Where Temple's bound loses for ¹A₁′, ³A₂″ and ³E′ in two electrons on five charges 2/3 (trigonal bipyramid, R = 2.5 bohr)

Two electrons move in the continuum around fixed point charges: X(1) and X(2) are the poles of a trigonal bipyramid with every edge R, and X(3), X(4) and X(5) go round its equator, where R = 2.5. In atomic units Ĥ = h₁ + h₂ + 1/r₁₂, with h = −∇²/2 − (2/3)/r_X(1) − (2/3)/r_X(2) − (2/3)/r_X(3) − (2/3)/r_X(4) − (2/3)/r_X(5). Energies omit the Coulomb energy among the centres, 9·(4/9)/2.5 + (4/9)/4.082 ≈ 1.709. The point group is D3h, with X(1) at (0, 0, 2.04) and X(3) at (1.44, 0, 0) and the others placed by symmetry. In each of the sectors ¹A₁′ (totally symmetric), ³A₂″ (transforming like z) and ³E′ (transforming like x), the levels are E₀ ≤ E₁ ≤ …, with each multiplet counted once. How is a trial function's residual spread over kinetic energy, and what does weighting it gain?

Bounds are rounded outwards (lower ones and ρ down, upper ones up), and gaps and percentages come from the printed numbers. Gaps, w and w·m are rounded up, and shares of ‖r‖² down.

Certified lower bounds on the levels of h include −1.4611 (1a₁′), −1.0513 (1a₂″), −0.9788 (1e′), −0.7404 (2a₁′), −0.5642 (2e′), −0.4944 (2a₂″), −0.4812 (3e′) and −0.3694 (3a₂″). Their sums bound the levels of Ĥ, as the repulsion is positive. Bazley's projection, 1/r₁₂ ≥ (Q r₁₂ Q)⁻¹ with Q spanned by the pairs of 35 orbitals, restores part of it:

sector | some low configurations without repulsion | Bazley's E₀ ≥ | Bazley's E₁ ≥
¹A₁′ | (1a₁′)² −2.9222, 1a₁′ 2a₁′ −2.2015, (1a₂″)² −2.1026 | −2.4543 | −1.8929
³A₂″ | 1a₁′ 1a₂″ −2.5124, 1a₁′ 2a₂″ −1.9555, 1a₁′ 3a₂″ −1.8305 | −2.1877 | −1.7527
³E′ | 1a₁′ 1e′ −2.4399, 1a₁′ 2e′ −2.0253, 1a₁′ 3e′ −1.9423 | −2.1030 | −1.7655

For a normalized ψ of K symmetrized correlated Gaussians, λ = ⟨Ĥ⟩ is an upper bound and r = (Ĥ − λ)ψ is the residual. If λ < ρ ≤ E₁, then (Ĥ − E₀)(Ĥ − ρ) ≥ 0, which gives Temple's E₀ ≥ λ − ‖r‖²/(ρ − λ). Even with half its kinetic energy, h is certified to stay above −1.73. So with T the electrons' kinetic energy and any s > 0, Ĥ + c ≥ (T + s)/2 for c = 3.46 + s/2. Dividing the product by Ĥ + c discounts the residual's short wavelengths, and gives the weighted bound E₀ ≥ λ − μ(ρ + c)/(ρ − λ) for a certified μ ≥ 2⟨r|(T + s)⁻¹|r⟩. Both norms are rounded up far enough to cover the rounding of λ.

Both norms come from m(t) = ⟨r|exp(−tT)|r⟩, in which kinetic energies above about 1/t are damped: ‖r‖² = m(0), and μ must be at least 2∫exp(−st)m(t)dt over t > 0. That integrand is convex, so trapezoids overestimate it, and any μ ≥ Σ w·m will do. The weight w is exp(−st) times the lengths of the intervals beside t, with 2/s for the unbounded one. Each sector's first table has m for several bases, and that sum for the largest, all rounded up. Its second compares some smaller bases' gaps with their error, estimated by the height δ of their λ above the best one.

¹A₁′ has ρ = −1.893, s = 0.5 and c = 3.71:

t | m, K = 4 | m, K = 16 | m, K = 64 | w | w·m
0 | 0.199 | 0.0545 | 0.00838 | 0.000100 | 8.38×10⁻⁷
0.0001 | not computed | not computed | 0.00115 | 0.000500 | 5.75×10⁻⁷
0.0005 | not computed | not computed | 0.000487 | 0.00190 | 9.26×10⁻⁷
0.002 | not computed | 0.0121 | 0.000229 | 0.00950 | 2.18×10⁻⁶
0.01 | 0.0955 | 0.00362 | 7.50×10⁻⁵ | 0.0478 | 3.59×10⁻⁶
0.05 | 0.0345 | 0.00117 | 1.88×10⁻⁵ | 0.186 | 3.50×10⁻⁶
0.2 | 0.00728 | 0.000288 | 4.24×10⁻⁶ | 0.860 | 3.65×10⁻⁶
1 | 0.00119 | 2.91×10⁻⁵ | 3.60×10⁻⁷ | 2.92 | 1.06×10⁻⁶

The sum is at most 1.64×10⁻⁵. With μ = 1.64×10⁻⁵ and λ = −2.4406926 the gap is 1.64×10⁻⁵·1.817/0.5476926 ≤ 0.0000545, against Temple's 0.00838/0.5476926 ≤ 0.0154. So E₀ ∈ [−2.4407471, −2.4406926].

K | λ | δ | ‖r‖² | μ | Temple gap/δ | weighted gap/δ
1 | −2.378 | 0.0627 | 0.329 | 0.128 | 11 | 7.6
2 | −2.411 | 0.0297 | 0.271 | 0.0654 | 18 | 7.7
4 | −2.4313 | 0.00939 | 0.199 | 0.0229 | 39 | 8.2
8 | −2.4388 | 0.00189 | 0.0939 | 0.00436 | 91 | 7.7
16 | −2.44035 | 0.000343 | 0.0545 | 0.000951 | 290 | 9.2

³A₂″ has ρ = −1.753, s = 0.5 and c = 3.71:

t | m, K = 4 | m, K = 16 | m, K = 64 | w | w·m
0 | 0.152 | 0.0521 | 0.0102 | 0.000100 | 1.02×10⁻⁶
0.0001 | not computed | not computed | 0.00167 | 0.000500 | 8.35×10⁻⁷
0.0005 | not computed | not computed | 0.000506 | 0.00190 | 9.62×10⁻⁷
0.002 | not computed | 0.0130 | 0.000200 | 0.00950 | 1.90×10⁻⁶
0.01 | 0.0601 | 0.00391 | 5.24×10⁻⁵ | 0.0478 | 2.51×10⁻⁶
0.05 | 0.0197 | 0.00118 | 1.42×10⁻⁵ | 0.186 | 2.65×10⁻⁶
0.2 | 0.00535 | 0.000297 | 3.09×10⁻⁶ | 0.860 | 2.66×10⁻⁶
1 | 0.000672 | 3.11×10⁻⁵ | 2.49×10⁻⁷ | 2.92 | 7.28×10⁻⁷

The sum is at most 1.33×10⁻⁵. With μ = 1.33×10⁻⁵ and λ = −2.1816455 the gap is 1.33×10⁻⁵·1.957/0.4286455 ≤ 0.0000608, against Temple's 0.0102/0.4286455 ≤ 0.0238. So E₀ ∈ [−2.1817063, −2.1816455].

K | λ | δ | ‖r‖² | μ | Temple gap/δ | weighted gap/δ
1 | −2.122 | 0.0596 | 0.266 | 0.107 | 12 | 9.5
2 | −2.156 | 0.0256 | 0.225 | 0.0513 | 22 | 9.7
4 | −2.1753 | 0.00635 | 0.152 | 0.0147 | 57 | 11
8 | −2.1796 | 0.00205 | 0.0830 | 0.00468 | 95 | 10
16 | −2.18127 | 0.000376 | 0.0521 | 0.000984 | 324 | 12

³E′ has ρ = −1.766, s = 0.5 and c = 3.71:

t | m, K = 4 | m, K = 16 | m, K = 64 | w | w·m
0 | 0.138 | 0.0490 | 0.00873 | 0.000500 | 4.37×10⁻⁶
0.0005 | not computed | not computed | 0.00112 | 0.00200 | 2.24×10⁻⁶
0.002 | not computed | 0.0143 | 0.000467 | 0.00950 | 4.44×10⁻⁶
0.01 | 0.0542 | 0.00636 | 0.000138 | 0.0478 | 6.60×10⁻⁶
0.05 | 0.0213 | 0.00196 | 4.55×10⁻⁵ | 0.186 | 8.47×10⁻⁶
0.2 | 0.00730 | 0.000463 | 1.16×10⁻⁵ | 0.860 | 9.98×10⁻⁶
1 | 0.000727 | 4.70×10⁻⁵ | 8.22×10⁻⁷ | 2.92 | 2.41×10⁻⁶

The sum is at most 3.86×10⁻⁵. With μ = 3.86×10⁻⁵ and λ = −2.096403 the gap is 3.86×10⁻⁵·1.944/0.330403 ≤ 0.000228, against Temple's 0.00873/0.330403 ≤ 0.0265. So E₀ ∈ [−2.096631, −2.096403].

K | λ | δ | ‖r‖² | μ | Temple gap/δ | weighted gap/δ
1 | −2.045 | 0.0514 | 0.237 | 0.0907 | 17 | 12
2 | −2.077 | 0.0194 | 0.192 | 0.0367 | 32 | 12
4 | −2.0888 | 0.00760 | 0.138 | 0.0164 | 56 | 13
8 | −2.0935 | 0.00290 | 0.0789 | 0.00642 | 83 | 13
16 | −2.09584 | 0.000563 | 0.0490 | 0.00145 | 264 | 15

At most 2.72 m(t) of ‖r‖² can lie at kinetic energies T < 1/t, so the rest lies higher. That share is shown for the largest basis, using a lower bound on its ‖r‖². The table also gives the factors by which the error and the two norms fall as K grows, and the enclosure's width relative to the ionization energy (the ion's ground energy, from a separate trial function, less this level's upper bound: −1.461 + 2.440 = 0.979 for ¹A₁′, −1.461 + 2.181 = 0.720 for ³A₂″, −1.461 + 2.096 = 0.635 for ³E′).

sector | share of ‖r‖² | K | δ falls by | μ by | ‖r‖² by | width | seconds for the largest basis
¹A₁′ | 1 − 2.72·0.000487/0.00836 ≥ 84% at T > 2000 | 4 → 16 | 27 | 24 | 3.7 | 0.0056% | 46
³A₂″ | 1 − 2.72·0.000506/0.0101 ≥ 86% at T > 2000 | 4 → 16 | 17 | 15 | 2.9 | 0.0084% | 48
³E′ | 1 − 2.72·0.000467/0.00871 ≥ 85% at T > 500 | 4 → 16 | 13 | 11 | 2.8 | 0.036% | 45